Weighted clusters for the SU(3) Heisenberg model on the square-kagome lattice with the diagonals of its squares, J = (1, 1, 1)

SU(3) spins, each with three colours, sit on the infinite square-kagome lattice with the diagonals of its squares. Its 2D cell has six sites (A1 to A4, B1, B2), and B2(−1,0) is B2 shifted by (−1,0) cells. Each cell's 14 bonds form three symmetry classes:
class 1, J₁ = 1: A1–B1, A1–B2(−1,0), A2–B1(0,−1), A2–B2, A3–B1(0,−1), A3–B2(−1,0), A4–B1, A4–B2 (making a connected net)
class 2, J₂ = 1: A1–A3, A1–A4, A2–A3, A2–A4 (making squares)
class 3, J₃ = 1: A1–A2, A3–A4 (diagonals, making dimers)
H = Σ J Pᵢⱼ counts each bond once. Pᵢⱼ swaps two sites' colours. Bound the ground-state energy per site, e.

Bounds are rounded outwards (lower ones down, upper ones up). Unless stated otherwise, gaps and percentages come from the printed numbers.

Let p₁, p₂, p₃ be the means of ⟨P⟩ over each class. Then e = (4/3)p₁ + (2/3)p₂ + (1/3)p₃. The contents of Young diagrams with at most three rows show 4p₁ ≥ −2 on a four-arm star (B1, A1, A4, A2(0,1), A3(0,1)) and 2p₁ + 2p₂ + p₃ ≥ −2 on a five-arm star (A1, A2, A3, A4, B1, B2(−1,0)). Multiplying by 1/6 and 1/3 and summing gives e ≥ −1.0000.

Any state bounds e from above. These repeat a unit along the given cell vectors, perhaps with commuting or disjoint gates on top, so that interval arithmetic can evaluate them on the infinite lattice.
optimized unit | repeated by | e ≤
twelve unentangled spins | (1,1) (1,−1) | 0.1112
one 10-site, one 8-site and one 6-site cluster | (2,0) (1,−2) | −0.5144
one 10-site, one 8-site and one 6-site cluster joined by seven 3-site gates | (2,0) (1,−2) | −0.5745

For Anderson's cluster bound, spread one cell's total couplings, 8 for p₁, 4 for p₂ and 2 for p₃, over the matching terms in a cluster, to make an operator W. Averaged over its symmetry copies, ⟨W⟩ = 6e in the ground state, so e ≥ λ/6 for its lowest eigenvalue λ. The weights can be tuned, and other terms added with weights that cancel over equivalent places, since neither changes that average. These are five of 38 clusters tried with tuned weights, each the best trade-off of bound and simplicity in its size range, except III, picked as a weaker contrast:
I, A1 with its five neighbours: A1, A2, A3, A4, B1, B2(−1,0)
II, a class-1 bond with its six neighbours: A1, B1, A4, A3, A2, B2(−1,0), A3(0,1), A2(0,1)
III, a tetrahedron with its four neighbours: A1, A2, A3, A4, B1, B2, B1(0,−1), B2(−1,0)
IV, a class-1 bond with its six neighbours and one further site: A1, B1, A4, A3, A2, B2(−1,0), A3(0,1), A2(0,1), B1(0,−1)
V, a class-1 bond with its six neighbours and three further sites: A1, B1, A4, A3, A2, B2(−1,0), A3(0,1), A2(0,1), B2, A1(0,1), B1(0,−1)

The table has certified lower bounds on e, with the number of free weights in brackets. The gap is from a row's best bound to the best trial state's energy, relative to 1.3523, that state's depth below the infinite-temperature energy 7/9.
cluster | sites | bonds by class | equal weights | tuned weights | added pair terms | added three-site terms | gap | seconds
I | 6 | 4+4+2 | −1.2061 | −1.0010 (3) | −1.0010 (4) | −0.9087 (8) | 25% | 0.3
II | 8 | 6+5+2 | −1.0828 | −0.8395 (10) | −0.8372 (17) | −0.8150 (43) | 18% | 1
III | 8 | 8+4+2 | −0.8581 | none free | none free | none free | 21% | 0.1
IV | 9 | 8+5+2 | −1.0598 | −0.8171 (12) | −0.8062 (23) | −0.7919 (67) | 16% | 3
V | 11 | 10+6+3 | −0.9948 | −0.7865 (16) | −0.7849 (37) | not run | 16% | 11
On V, tuned weights close 50% of the gap from −0.9948 and added pair terms 0.38%.

Number the sites of IV from 1 to 9. Each row's terms share its weight evenly.
for | terms | equal weight | mean in a ground state of that W | tuned weight
p₁ | 1–2 | 1 | 0.033 | 2.238
p₁ | 1–6 | 1 | −0.504 | 0.95
p₁ | 2–3 | 1 | −0.118 | 1.23
p₁ | 2–7 | 1 | −0.856 | 1.104
p₁ | 2–8 | 1 | −0.856 | 1.104
p₁ | 4–6 | 1 | −0.832 | 0.575
p₁ | 4–9 | 1 | −0.851 | 0.715
p₁ | 5–9 | 1 | −0.578 | 0.084
p₂ | 1–3 | 0.8 | −0.853 | 1.031
p₂ | 1–4 | 0.8 | 0.104 | 1.584
p₂ | 3–5 | 0.8 | −0.722 | 0.555
p₂ | 4–5 | 0.8 | 0.042 | 0.856
p₂ | 7–8 | 0.8 | −1.000 | −0.026
p₃ | 1–5 | 1 | −0.348 | 0.922
p₃ | 3–4 | 1 | 0.495 | 1.078
Equal weights let p₁ be −0.856 on 2–7 but 0.033 on the equivalent 1–2. Tuning gives these two terms the weights 1.1 and 2.2, and both means become −0.472 in a mixture of the tuned W's lowest states. For the Young diagrams [3,3,3], [4,3,2], [5,2,2], [6,2,1], [5,3,1], W's lowest levels are −4.9023, −4.9020, −4.9016, −4.1312, −4.0629, and no other sector goes below the least of them. With these rounded weights, interval Cholesky factorization proves W ≥ −4.9024, so e ≥ −0.8171.

That optimum still tells apart operators that the lattice makes equivalent. Added terms equalize the sets (a) and (b) in turn, each the best of up to four tried, using six of the eleven further free weights.
set | added terms | mean just before its turn | weight
(a) | P on 1–9 | 0.681 | −0.16
(a) | P on 2–4 | 0.578 | 0.123
(a) | P on 2–5 | 0.517 | −0.16
(a) | P on 3–6 | 0.631 | 0.27
(a) | P on 3–9 | 0.302 | −0.254
(a) | P on 5–6 | 0.567 | 0.181
(b) | P on 2–6 | 0.376 | 0.178
(b) | P on 6–9 | 0.249 | −0.178
The 15 earlier weights are now 2.099, 0.904, 1.282, 1.039, 1.037, 0.681, 0.794, 0.164, 1.049, 1.631, 0.548, 0.81, −0.038, 1.035, 0.965. With this rounding, W ≥ −4.8383, so e ≥ −0.8064, a gain of 0.0107. With unrounded weights, the two steps bring 83% and 17% of the gain. The table's −0.8062 comes from a separate certificate, with all 23 free weights tuned to seven decimals.

The best lower bound is the table's entry for V with added pair terms, whose certificate isn't printed. So −0.7849 ≤ e ≤ −0.5745, which is 0.6857 to 0.8961 below the unentangled state's 0.1112.
uncertified mean | optimum of cluster V | best trial state | difference × coefficient in e
p₁ | −0.4691 | −0.3218 | 0.1964
p₂ | −0.3472 | −0.3240 | 0.0155
p₃ | 0.2163 | 0.2117 | −0.0015
The last column adds up to 0.2104, which is cluster V's gap.

Retuning cluster IV, without added terms, at other values of J₂ gives these bounds, beside its uncertified means:
J₂ | e ≥ | p₁ | p₂ | p₃
0.25 | −0.8105 | −0.47 | 0.40 | −0.76
0.5 | −0.7660 | −0.48 | 0.06 | −0.43
0.75 | −0.7779 | −0.48 | −0.17 | −0.16
1.25 | −0.8764 | −0.47 | −0.39 | 0.22
1.5 | −0.9457 | −0.46 | −0.43 | 0.31
2 | −1.0965 | −0.45 | −0.46 | 0.38
Used as a trial state at another J₂, the original ground state has energy e + ((2/3)p₂)(J₂ − 1), which can't be below that row's bound. Since e ≤ −0.5745, J₂ = 2 gives p₂ ≥ (−1.0965 + 0.5745)/(2/3) ≥ −0.783 and J₂ = 0.25 gives p₂ ≤ (−0.8105 + 0.5745)/(−0.5) ≤ 0.472.